Two-electron density-matrix bounds for BS, (7e, 7o)

The bond length is set to 1.61 Å. H is the Coulomb Hamiltonian of 7 electrons in the 7 natural orbitals of a ²A₁ CASSCF/cc-pVDZ solution, with 7 inner orbitals (5 a₁, 1 b₁, 1 b₂) kept full. This finite model is defined by its integrals in double precision, and its lower bounds say nothing about the continuum.

Orbitals (C2v labels; main atomic weights):
1 (a₁): σ; S 3p 66%, B 2s 24%
2 (b₁), 3 (b₂): π; S 3p 73%, B 2p 26%
4 (a₁): σ on B; B 2p 50%, B 2s 45%
5 (b₁), 6 (b₂): π*; B 2p 68%, S 3p 26%
7 (a₁): σ*; S 3p 27%, B 2p 22%, B 2s 17%, non-valence 21%

The determinant Φ with occupations |2221000⟩ and unpaired spins up lies at −422.1642 hartree. E is H's lowest doublet eigenvalue, in millihartree (mEh) from there, and −E will be called the correlation energy. How closely does each positivity condition bound E, and what does it forbid?

Energy bounds are rounded outwards (lower ones down, upper ones up). The gaps and percentages that follow come from the printed numbers, and are rounded down where marked ≥.

⟨H⟩ is linear in the one- and two-electron density matrices (the moments), so its minimum under conditions that every state obeys is a lower bound, here certified in interval arithmetic. The minimizing moments are called the optimum. With annihilators a, occupations n = a†a and their total N, ⟨B†B⟩ ≥ 0 for any linear combination B of monomials aa (D), a†a† (Q) or a†a (G). For aaa (T1) or a†aa (T2), the three-electron terms cancel in ⟨B†B + BB†⟩ ≥ 0. With S_z = S = 1/2, the sum rules are ⟨X(N↑ − 4)⟩ = ⟨X(N↓ − 3)⟩ = ⟨XS₊⟩ = 0 for X = 1 or a†a. They fix 6 ↑↑, 12 ↑↓ and 3 ↓↓ electron pairs, and 3, 12 and 6 hole pairs. The 503 distinct moments fill blocks of these sizes.
operators | A₁ | A₂ | B₁ | B₂
D, Q, ΔS_z = 0 | 17 | 8 | 12 | 12
D, Q, ΔS_z = ±1 | 5 | 4 | 6 | 6
G, ΔS_z = 0 | 34 | 16 | 24 | 24
G, ΔS_z = ±1 | 17 | 8 | 12 | 12
T1, ΔS_z = ±1/2 | 39 | 36 | 36 | 36
T1, ΔS_z = ±3/2 | 7 | 12 | 8 | 8
T2, ΔS_z = ±1/2 | 138 | 108 | 122 | 122
T2, ΔS_z = ±3/2 | 39 | 36 | 36 | 36

H couples Φ by V = 142 mEh to a function with occupations |2111110⟩ that lies Δ = 837 above it, so those two alone reach about Δ/2 − √(V² + Δ²/4) = −23. Full CI (208 ²A₁ functions) gives a state Ψ with the leading weights |2221000⟩ 0.924, |2111110⟩ 0.014, |2021200⟩ 0.010, |2201020⟩ 0.010, |2121100⟩ 0.0059, |2211010⟩ 0.0059 and occupations 1.967, 1.946, 1.946, 1.002, 0.059, 0.059, 0.022. Ψ proves E ≤ −80.157 and is numerically exact, so a lower bound's gap to that is its own slack. Among cheaper upper bounds, CISD (47 functions) gives −74.1, CISDT (123 functions) gives −76.3 and CISDTQ (185 functions) gives −79.86, with excitations counted by orbital occupations.

In the ladder, Pauli caps each spin orbital at one electron. An eigenvalue is the least value of a condition's mean square over B with coefficients of norm 1, and the last column has those below −10⁻⁵ of the next two conditions, at each optimum.
conditions | E ≥ | gap | gap over −E | seconds | eigenvalues
D | −1535 | 1454.843 | 1815% | 0.2 | Q −2.5, G −8.7
D+Pauli | −1173 | 1092.843 | 1363% | 0.2 | Q −1.0, G −3.3
DQ | −468 | 387.843 | 484% | 0.2 | G −1.1, T1 −0.31
DG | −93.75 | 13.593 | 17% | 0.4 | Q −0.038, T1 −0.035
DQG | −88.76 | 8.603 | 11% | 0.4 | T1 −0.0098, T2 −0.014
DQG+T1 | −83.53 | 3.373 | 4.2% | 1 | T2 −0.0023
DQG+T2 | −80.587 | 0.430 | 0.54% | 3.9 | –
DQG+T1+T2 | −80.587 | 0.430 | 0.54% | 5.3 | –

D alone lets orbital 4 [σ on B] hold 3.40 electrons, and Pauli closes 25% of the D gap.

The D+Pauli optimum violates Q, for example on orbitals 1 [σ] and 4 [σ on B]. Take B₁ = a†₁↑a†₁↓ and B₂ = a†₁↑a†₄↓.
rounded mean of | Ψ | D+Pauli
B₁†B₁ = (1−n₁↑)(1−n₁↓) = 1 − n₁↑ − n₁↓ + n₁↑n₁↓ | 0.007 | 0.224
B₂†B₂ = (1−n₁↑)(1−n₄↓) = 1 − n₁↑ − n₄↓ + n₁↑n₄↓ | 0.013 | 0.098
B₁†B₂ = −(1 − n₁↑)a†₄↓a₁↓ | 0.000 | −0.828
In the last column the cross term's size exceeds the Cauchy–Schwarz limit √(0.224×0.098) = 0.148. For B = B₁ + B₂, ⟨B†B⟩ = 0.224 + 0.098 − 2×0.828 = −1.334, against 0.020 in Ψ. In all, Q closes 65% of the D+Pauli gap. Imposing this 2×2 block alone gives E ≥ −1164, or 1.3% of the gain from Q. All of Q on these 2 orbitals gives E ≥ −1030, or 20% of that gain.

The DQ optimum violates G, for example on orbitals 2, 3 [π] and 5, 6 [π*]. Take B₁ = a†₅↑a₂↑, B₂ = a†₆↑a₃↑ and B₃ = a†₂↓a₅↓.
rounded mean of | Ψ | DQ
B₁†B₁ = n₂↑(1−n₅↑) = n₂↑ − n₂↑n₅↑ | 0.966 | 0.778
B₂†B₂ = n₃↑(1−n₆↑) = n₃↑ − n₃↑n₆↑ | 0.966 | 0.778
B₃†B₃ = (1−n₂↓)n₅↓ = n₅↓ − n₂↓n₅↓ | 0.022 | 0.122
B₁†B₂ = a†₂↑a₅↑a†₆↑a₃↑ = −a†₂↑a†₆↑a₅↑a₃↑ | −0.021 | −0.009
B₁†B₃ = a†₂↑a₅↑a†₂↓a₅↓ = a†₂↑a†₂↓a₅↓a₅↑ | −0.102 | −0.337
B₂†B₃ = a†₃↑a₆↑a†₂↓a₅↓ = a†₂↓a†₃↑a₆↑a₅↓ | 0.068 | 0.365
For B = B₁ − B₂ + 2B₃, the last column gives ⟨B†B⟩ = 0.778 + 0.778 + 4×0.122 + 2×0.009 − 4×0.337 − 4×0.365 = −0.746, against 1.382 in Ψ. In all, G closes 98% of the DQ gap. Imposing this 3×3 block alone gives E ≥ −462, or 1.6% of the gain from G. All of G on these 4 orbitals gives E ≥ −385, or 22% of that gain.

The DG optimum violates Q, for example on orbitals 2 [π] and 5 [π*]. Take B₁ = a†₅↑a†₅↓ and B₂ = a†₂↑a†₂↓.
rounded mean of | Ψ | DG
B₁†B₁ = (1−n₅↑)(1−n₅↓) = 1 − n₅↑ − n₅↓ + n₅↑n₅↓ | 0.956 | 0.953
B₂†B₂ = (1−n₂↑)(1−n₂↓) = 1 − n₂↑ − n₂↓ + n₂↑n₂↓ | 0.012 | 0.009
B₁†B₂ = a₅↓a₅↑a†₂↑a†₂↓ = a†₂↑a†₂↓a₅↓a₅↑ | −0.102 | −0.124
In the last column the cross term's size exceeds the Cauchy–Schwarz limit √(0.953×0.009) = 0.093. For B = B₁ + 6B₂, ⟨B†B⟩ = 0.953 + 36×0.009 − 12×0.124 = −0.211, against 0.164 in Ψ. In all, Q closes 37% of the DG gap. Imposing this 2×2 block alone gives E ≥ −93.62, or 2.6% of the gain from Q. All of Q on these 2 orbitals gives E ≥ −93.62, or 2.6% of that gain.

The DQG optimum violates T1, for example on orbitals 4 [σ on B] and 5 [π*]. For B = a₅↓a₄↓a₄↑ (braces are anticommutators), {B†, B} = n₄↑n₄↓n₅↓ + (1−n₄↑)(1−n₄↓)(1−n₅↓) = 1 − n₄↑ − n₄↓ − n₅↓ + n₄↑n₄↓ + n₄↑n₅↓ + n₄↓n₅↓ has the mean 0.003 in Ψ, but −0.003 in that optimum. In all, T1 closes 61% of the DQG gap. Imposing this inequality alone gives E ≥ −88.73, or 0.6% of the gain from T1. All of T1 on these 2 orbitals gives E ≥ −88.73, or 0.6% of that gain.

The DQG optimum violates T2, for example on orbitals 2, 3 [π] and 4 [σ on B]. For B = a†₄↑a₃↓a₂↓, {B†, B} = n₂↓n₃↓(1−n₄↑) + (1−n₂↓)(1−n₃↓)n₄↑ = n₄↑ + n₂↓n₃↓ − n₂↓n₄↑ − n₃↓n₄↑ has the mean 0.005 in Ψ, but −0.005 in that optimum. In all, T2 closes 95% of the DQG gap. Imposing this inequality alone gives E ≥ −88.66, or 1.2% of the gain from T2. All of T2 on these 3 orbitals gives E ≥ −88.66, or 1.2% of that gain.

The DQG+T1 optimum violates T2, for example on orbitals 1 [σ], 4 [σ on B] and 7 [σ*]. Take B₁ = a†₁↓a₇↑a₄↑ and B₂ = a†₁↓a₇↑a₁↑.
rounded mean of | Ψ | DQG+T1
{B₁†, B₁} = (1−n₁↓)n₄↑n₇↑ + n₁↓(1−n₄↑)(1−n₇↑) = n₁↓ − n₁↓n₄↑ − n₁↓n₇↑ + n₄↑n₇↑ | 0.01104 | 0.01187
{B₂†, B₂} = n₁↑(1−n₁↓)n₇↑ + (1−n₁↑)n₁↓(1−n₇↑) | 0.00152 | 0.00057
{B₁†, B₂} = [(1−n₁↓)n₇↑ − n₁↓(1−n₇↑)]a†₄↑a₁↑ = −(n₁↓ − n₇↑)a†₄↑a₁↑ | −0.00358 | −0.00306
In the last column the cross term's size exceeds the Cauchy–Schwarz limit √(0.01187×0.00057) = 0.00260. For B = B₁ + 3B₂, ⟨B†B + BB†⟩ = 0.01187 + 9×0.00057 − 6×0.00306 = −0.00136, against 0.00324 in Ψ. In all, T2 closes 87% of the DQG+T1 gap. Imposing this 2×2 block alone gains next to nothing. All of T2 on these 3 orbitals gives E ≥ −83.46, or 2.4% of the gain from T2.

The optima's moments, here and above, are uncertified. In this selection, n with no arrow counts both spins, and S is an orbital's spin.
rounded mean of | Ψ | DQG+T1+T2 | DQG+T1 | DQG | DQ
n₁ | 1.967 | 1.966 | 1.964 | 1.961 | 1.727
n₂, n₃ | 1.946 | 1.945 | 1.939 | 1.934 | 1.639
n₄ | 1.002 | 1.003 | 1.004 | 1.008 | 1.063
n₅, n₆ | 0.059 | 0.060 | 0.065 | 0.069 | 0.346
n₇ | 0.022 | 0.022 | 0.024 | 0.027 | 0.241
a†₅↑a†₅↓a₂↓a₂↑ | −0.102 | −0.103 | −0.108 | −0.111 | −0.337
a†₇↑a†₇↓a₁↓a₁↑ | −0.051 | −0.051 | −0.058 | −0.058 | −0.200
a†₅↑a†₅↓a₁↓a₁↑ | −0.044 | −0.044 | −0.048 | −0.066 | −0.106
S₂·S₅ | −0.014 | −0.013 | −0.014 | −0.012 | 0.005
S₁·S₇ | −0.009 | −0.009 | −0.009 | −0.007 | −0.002

So −80.587 ≤ E ≤ −80.157. CISD provably holds at least 74.1/88.76 ≥ 83.4% of the correlation energy by DQG, and 74.1/80.587 ≥ 91.9% by DQG+T1+T2.